Classical Heisenberg spins on the simple cubic lattice, with J₁, J₃ and J₄

The infinite simple cubic lattice consists of the integer points (x, y, z), with metric R² = x² + y² + z². Each site has a classical unit vector S in three dimensions, and H = Σ J Sᵢ·Sⱼ, counting each pair once, with couplings labelled by symmetry class.

class | R² | example | pairs per site
1 | 1 | (0,0,0) to (1,0,0) | 3
3 | 3 | (0,0,0) to (1,1,1) | 4
4 | 4 | (0,0,0) to (2,0,0) | 3

Bound the ground-state energy per site, E₀, for (J₁, J₃, J₄) = (8, −3, 2), (12, −3, 2), (−12, 8, 5) and (−3, 2, 2).

Decimal bounds are rounded outwards (lower ones down, upper ones up). Gaps come from the printed bounds.

The Luttinger–Tisza method relaxes |S| = 1 on every site to ⟨|S|²⟩ = 1 on average. The energy is then a quadratic form in Fourier modes, so E₀ ≥ min λ(k), where λ is Λ = ½ Σ J e^(ik·r), summed over the separations r. Here k·r = ux + vy + wz.
Λ = J₁(cos u + cos v + cos w) + 4J₃ cos u cos v cos w + J₄(cos 2u + cos 2v + cos 2w)

Symmetric points of the zone give:
k₁ = (0°, 0°, 0°): 3J₁ + 4J₃ + 3J₄
k₂ = (180°, 0°, 0°): J₁ − 4J₃ + 3J₄
k₃ = (180°, 180°, 0°): 4J₃ + 3J₄ − J₁
k₄ = (180°, 180°, 180°): 3J₄ − 3J₁ − 4J₃

For (8, −3, 2), in terms of each class's mean C = ⟨Sᵢ·Sⱼ⟩, the energy per site is E = 24C₁ − 12C₃ + 6C₄ ≥ −42. A squared sum of the spins a, b, c, … of a cluster is never negative, and averaging it over the cluster's symmetry images constrains these means. Brackets give the classes of its pairs. Elaborate squares can do better than simple ones, but are listed only where they match the best bound from λ.
On the 5-site cluster a (0,0,0), b (1,0,0), c (0,1,0), d (0,0,1), e (1,1,1) [ab, ac, ad in class 1; bc, bd, be, cd, ce, de in a further class 2, with R² = 2; ae in 3], ⟨|2a + b + c + d − e|²⟩ = 8 + 12C₁ − 4C₃, so L₁ = 2 + 3C₁ − C₃ ≥ 0.
On the centred octahedron a (0,0,−1), b (0,−1,0), c (−1,0,0), d (0,0,0), e (1,0,0), f (0,1,0), g (0,0,1) [ad, bd, cd, de, df, dg in 1; ab, ac, ae, af, bc, be, bg, cf, cg, ef, eg, fg in 2; ag, bf, ce in 4], ⟨|a + b + c + 3d + e + f + g|²⟩ = 15 + 36C₁ + 6C₄ + 24C₂, so 5 + 12C₁ + 2C₄ + 8C₂ ≥ 0. On a (0,0,−1), b (1,−1,0), c (1,0,0), d (2,0,0), e (0,1,0), f (1,1,0), g (0,0,1) [bc, cd, cf, ef in 1; ac, ae, bd, ce, cg, df, eg in 2; ab, af, bg, fg in 3; ag, bf in 4; ad, be, de, dg in a further class 5, with R² = 5], ⟨|b + 2c + d + e + 2f − a − g|²⟩ = 13 + 20C₁ − 12C₃ + 6C₄ − 2C₂ ≥ 0. Adding these two with weights 1 and 4 cancels C₂ and leaves L₂ = 57 + 92C₁ − 48C₃ + 26C₄ ≥ 0. So E + 15 = (12/13)L₁ + (3/13)L₂ ≥ 0.
In floating point, λ = 18, 26, −14, −6 at the symmetric points. A numerical search suggests the line k = (180°, 180°, q). Along it, with t = cos q, λ = 4t² − 4t − 14, which is least at t = 1/2, where it is −15. The least found is −15, at k = (180°, 180°, 60°).
Coplanar spins at azimuth k·r on the site at r, with k = (180°, 180°, 60°), all at polar angle 90° (as whenever none is given), have C = (−1/2, 1/2, 1/2) and E = −15. So E₀ = −15. Relative to the size of the upper bound, the gaps were 180% (bonds) and 0 (squares). The lower bound used only ⟨|S|²⟩ = 1, so it holds for every mode. The uniform mode has eigenvalue 18, so at magnetization M, E ≥ −15 + 33M², and a field h ≥ 66, which adds −hM, saturates the spins.

For (12, −3, 2), E = 36C₁ − 12C₃ + 6C₄ ≥ −54.
On a (2,0,−1), b (0,−1,0), c (0,0,0), d (2,0,0), e (0,1,0), f (2,0,1) [ad, bc, ce, df in 1; af, be, cd in 4; ac, bd, cf, de in 5; ab, ae, bf, ef in a further class 6, with R² = 6], ⟨|a + b + c + d + e + f|²⟩ = 6 + 8C₁ + 6C₄ + 8C₅ + 8C₆, so 3 + 4C₁ + 3C₄ + 4C₅ + 4C₆ ≥ 0. On a (0,0,0), b (1,0,0), c (2,0,0), d (0,1,1), e (1,1,1), f (2,1,1) [ab, bc, de, ef in 1; ad, be, cf in 2; ae, bd, bf, ce in 3; ac, df in 4; af, cd in 6], ⟨|d + 2e + f − a − 2b − c|²⟩ = 12 + 16C₁ − 16C₃ + 4C₄ − 12C₂ − 4C₆, so 3 + 4C₁ − 4C₃ + C₄ − 3C₂ − C₆ ≥ 0. On a (1,0,−1), b (0,−1,0), c (0,0,0), d (1,0,0), e (2,0,0), f (0,1,0), g (1,0,1) [ad, bc, cd, cf, de, dg in 1; ac, ae, bd, cg, df, eg in 2; ab, af, bg, fg in 3; ag, bf, ce in 4; be, ef in 5], ⟨|a − b − c + 2d + e − f + g|²⟩ = 10 + 12C₁ − 8C₃ + 2C₄ − 8C₂ − 4C₅, so 5 + 6C₁ − 4C₃ + C₄ − 4C₂ − 2C₅ ≥ 0. On the centred octahedron a (0,0,−1), b (0,−1,0), c (−1,0,0), d (0,0,0), e (1,0,0), f (0,1,0), g (0,0,1) [ad, bd, cd, de, df, dg in 1; ab, ac, ae, af, bc, be, bg, cf, cg, ef, eg, fg in 2; ag, bf, ce in 4], ⟨|a + b + c + 4d + e + f + g|²⟩ = 22 + 48C₁ + 6C₄ + 24C₂, so 11 + 24C₁ + 3C₄ + 12C₂ ≥ 0. Adding these four with weights 3, 12, 6 and 5 cancels C₂, C₅ and C₆ and leaves 130 + 216C₁ − 72C₃ + 42C₄ ≥ 0, or L₃ = 65 + 108C₁ − 36C₃ + 21C₄ ≥ 0. So E + 22 = (12/7)L₁ + (2/7)L₃ ≥ 0.
Here λ = 30, 30, −18, −18 at the symmetric points. A numerical search suggests the line k = (2q, 180°, q). Along it, with t = cos q, λ = 16t⁴ + 24t³ + 12t² − 22, which is least at t = 0. The least found is −22, at k = (180°, 180°, 90°).
Coplanar spins with k = (180°, 180°, 90°) have C = (−2/3, 0, 1/3) and E = −22. So E₀ = −22. The gaps were 145% (bonds) and 0 (squares).

For (−12, 8, 5), E = −36C₁ + 32C₃ + 15C₄ ≥ −83.
On the sites of L₁, ⟨|2a − b − c − d + e|²⟩ = 8 − 12C₁ + 4C₃, so L₄ = 2 − 3C₁ + C₃ ≥ 0.
On a (0,0,−1), b (1,−1,0), c (1,0,0), d (2,0,0), e (0,1,0), f (1,1,0), g (0,0,1) [bc, cd, cf, ef in 1; ac, ae, bd, ce, cg, df, eg in 2; ab, af, bg, fg in 3; ag, bf in 4; ad, be, de, dg in 5], ⟨|a + b − c + d − e + 2f + g|²⟩ = 10 − 12C₁ + 12C₃ + 6C₄, so L₅ = 5 − 6C₁ + 6C₃ + 3C₄ ≥ 0. So E + 29 = 2L₄ + 5L₅ ≥ 0.
Here λ = 11, −29, 59, 19 at the symmetric points. The least found is −29, at k₂.
Collinear spins with k = (180°, 0°, 0°) have C = (1/3, −1, 1) and E = −29. So E₀ = −29. The gaps were 186% (bonds) and 0 (squares).

For (−3, 2, 2), E = −9C₁ + 8C₃ + 6C₄ ≥ −23.
On the tetrahedron a (−1,0,0), b (1,0,0), c (0,−1,1), d (0,1,1) [ac, ad, bc, bd in 3; ab, cd in 4], ⟨|a + b + c + d|²⟩ = 4 + 8C₃ + 4C₄, so L₆ = 1 + 2C₃ + C₄ ≥ 0.
On (0,0,0), (1,0,0), (2,0,0) [ab, bc in 1; ac in 4], L₇ = ⟨|a − b + c|²⟩ = 3 − 4C₁ + 2C₄ ≥ 0. So E + 26/3 = (5/6)L₅ + (3/2)L₆ + L₇ ≥ 0.
Here λ = 5, −5, 17, 7 at the symmetric points. A numerical search suggests the line k = (q, q, q). Along it, with t = cos q, λ = 8t³ + 12t² − 9t − 6, which is least at t = 0.2906. The least found is −7.4057, at k = (73.1°, 73.1°, 73.1°). A grid of N steps along each reciprocal period misses at most B(2π/N)²/8, where B sums bounds on Λ's second derivatives in those phases. With B = 57, the grids N = 8, 64, 8192 (refined only where needed, in interval arithmetic) have the least λ = −6.2426, −7.4057, −7.40569, and so prove E₀ ≥ −10.7, −7.475, −7.4057, in 0.1 s.
Coplanar spins with k = (73.1°, 73.1°, 73.1°) have C = (0.29070, 0.02457, −0.83098) and E ≤ −7.4056. So −7.4057 ≤ E₀ ≤ −7.4056. The gaps were 211% (bonds), 17% (squares) and 0.0014% (Luttinger–Tisza, all from the grid and rounding).